Consistent marginals for a spin-½ chain of period two with ZXX, ZZZ and XX terms

Each cell n ∈ ℤ has two spins ½, with Pauli matrices (Xₙ, Yₙ, Zₙ) and (X′ₙ, Y′ₙ, Z′ₙ), and

H = Σₙ [−ZₙX′ₙXₙ₊₁ − ZₙZ′ₙZₙ₊₁ − 0.5 XₙX′ₙ].

Bound the ground-state energy per cell, e, by requiring a cluster's density matrix to look translation invariant.

Gaps and percentages come from the printed, rounded numbers, unless stated otherwise.

On the consecutive sites 1′, 2, 2′, 3 (written 1′…3), sharing each term equally among its copies gives

K = −Z₂X′₂X₃ − Z₂Z′₂Z₃ − (1/2) X₂X′₂,

whose translates add up to H. The sectors of K begin at −(2 + √5)/2 ≈ −2.11803 for even parity of the number of steps down from all spins up and −(2 + √5)/2 ≈ −2.11803 for odd. So e ≥ −2.119 (bounds are verified and rounded outwards). Averaged over translations, the true state has the same reduced density matrix (marginal) on sites 1′, 2 and on 2′, 3, and minimizing ⟨K⟩ under that condition raises the bound to −1.747. To see what matters, each row below requires one more operator to have the same mean on all its copies in the cluster. Each was picked for its gain and simplicity, from up to 13 tried at that step.

operator | copies' means in the previous optimal density matrix | e ≥ | part of the full gain so far
Y′ₙYₙ₊₁ | 0.00, −0.89 | −1.747 | 100%

The multipliers of these conditions add terms that cancel between translates. Rounded, they give the certificate

K′ = −Z₂X′₂X₃ − Z₂Z′₂Z₃ − 0.5 X₂X′₂ + 0.6 Y′₁Y₂ − 0.6 Y′₂Y₃.

The sectors of K′ begin at −1.7481 for even parity and −1.7481 for odd. The lowest is a root of 400λ⁴ − 2376λ² − 1920λ + 169. So e ≥ −1.749. The last row's −1.747 uses the multipliers before rounding, in a separate certificate.

On sites 1…3, equal shares give −1.879, and equal marginals on 1, 1′, 2 and on 2, 2′, 3 give −1.614.

operator | copies' means in the previous optimal density matrix | e ≥ | part of the full gain so far | lost if only this row is dropped (from unrounded values)
Y′ₙYₙ₊₁ | −0.36, −0.97 | −1.715 | 62% | 39%
XₙX′ₙ | 0.74, 0.31 | −1.645 | 88% | 21%
ZₙZ′ₙZₙ₊₁ | 0.84, 0.67 | −1.627 | 95% | 9%
ZₙX′ₙXₙ₊₁ | 0.62, 0.48 | −1.614 | 100% | 5%

Rounded, the multipliers of these conditions give

K″ = −0.3 Z₁X′₁X₂ − 0.7 Z₂X′₂X₃ − 0.3 Z₁Z′₁Z₂ − 0.7 Z₂Z′₂Z₃ − 0.5 X₂X′₂ + 0.4 Y′₁Y₂ − 0.4 Y′₂Y₃.

The sectors of K″ begin at −1.6251 for even parity and −1.6251 for odd. So e ≥ −1.626. The last row's −1.614 uses the multipliers before rounding, in a separate certificate.

Matrix-product states of bond dimension χ give e ≤ −1.433 (χ = 2), −1.510 (χ = 4), −1.514 (χ = 8) and −1.515 (χ = 16 to 32). The best product state found has −1.015, so the correlation energy is about 0.500. The table's three lower bounds impose no condition, equal means for the terms of H, and equal marginals. The gap from the third to −1.515 is given relative to the correlation energy.

best cluster tried of each length | states | no condition | terms of H | marginals | gap | time
1, 1′, 2 | 8 | −2.119 | −2.119 | −2.119 | 121% | 0.3 s
1′…3 | 16 | −2.119 | −2.119 | −1.747 | 46% | 0.02 s
1…3 | 32 | −1.879 | −1.719 | −1.614 | 20% | 0.03 s
1…3′ | 64 | −1.817 | −1.658 | −1.614 | 20% | 0.03 s
1…4 | 128 | −1.730 | −1.599 | −1.566 | 10% | 0.1 s
1′…5 | 256 | −1.730 | −1.599 | −1.548 | 6.6% | 0.6 s

Hence −1.548 ≤ e ≤ −1.515. The lower bound comes from the marginals on sites 1′…5, by a separate certificate that is not printed. On sites 1′…5, operators outside H close 61% of the gap left at −1.599.

uncertified mean | optimum on 4 spins | on 8 | trial state
ZₙX′ₙXₙ₊₁ | 0.483 | 0.513 | 0.506
ZₙZ′ₙZₙ₊₁ | 0.871 | 0.763 | 0.765
XₙX′ₙ | 0.785 | 0.543 | 0.489
Y′ₙYₙ₊₁ | −0.388 | −0.449 | −0.450

With coefficient g on O = XₙX′ₙ, equal marginals within sites 1…4 and freshly optimized trial states with χ ≤ 16 give:

g | e ≥ | e ≤ | product state | gap | ⟨O⟩ at the optimum | in the trial state
−0.25 | −1.442 | −1.408 | −1.000 | 8.3% | 0.448 | 0.360
−0.5 | −1.566 | −1.515 | −1.015 | 10% | 0.544 | 0.489
−0.75 | −1.712 | −1.650 | −1.146 | 12% | 0.616 | 0.587
−1 | −1.873 | −1.806 | −1.330 | 14% | 0.671 | 0.662
−1.5 | −2.230 | −2.164 | −1.753 | 16% | 0.753 | 0.762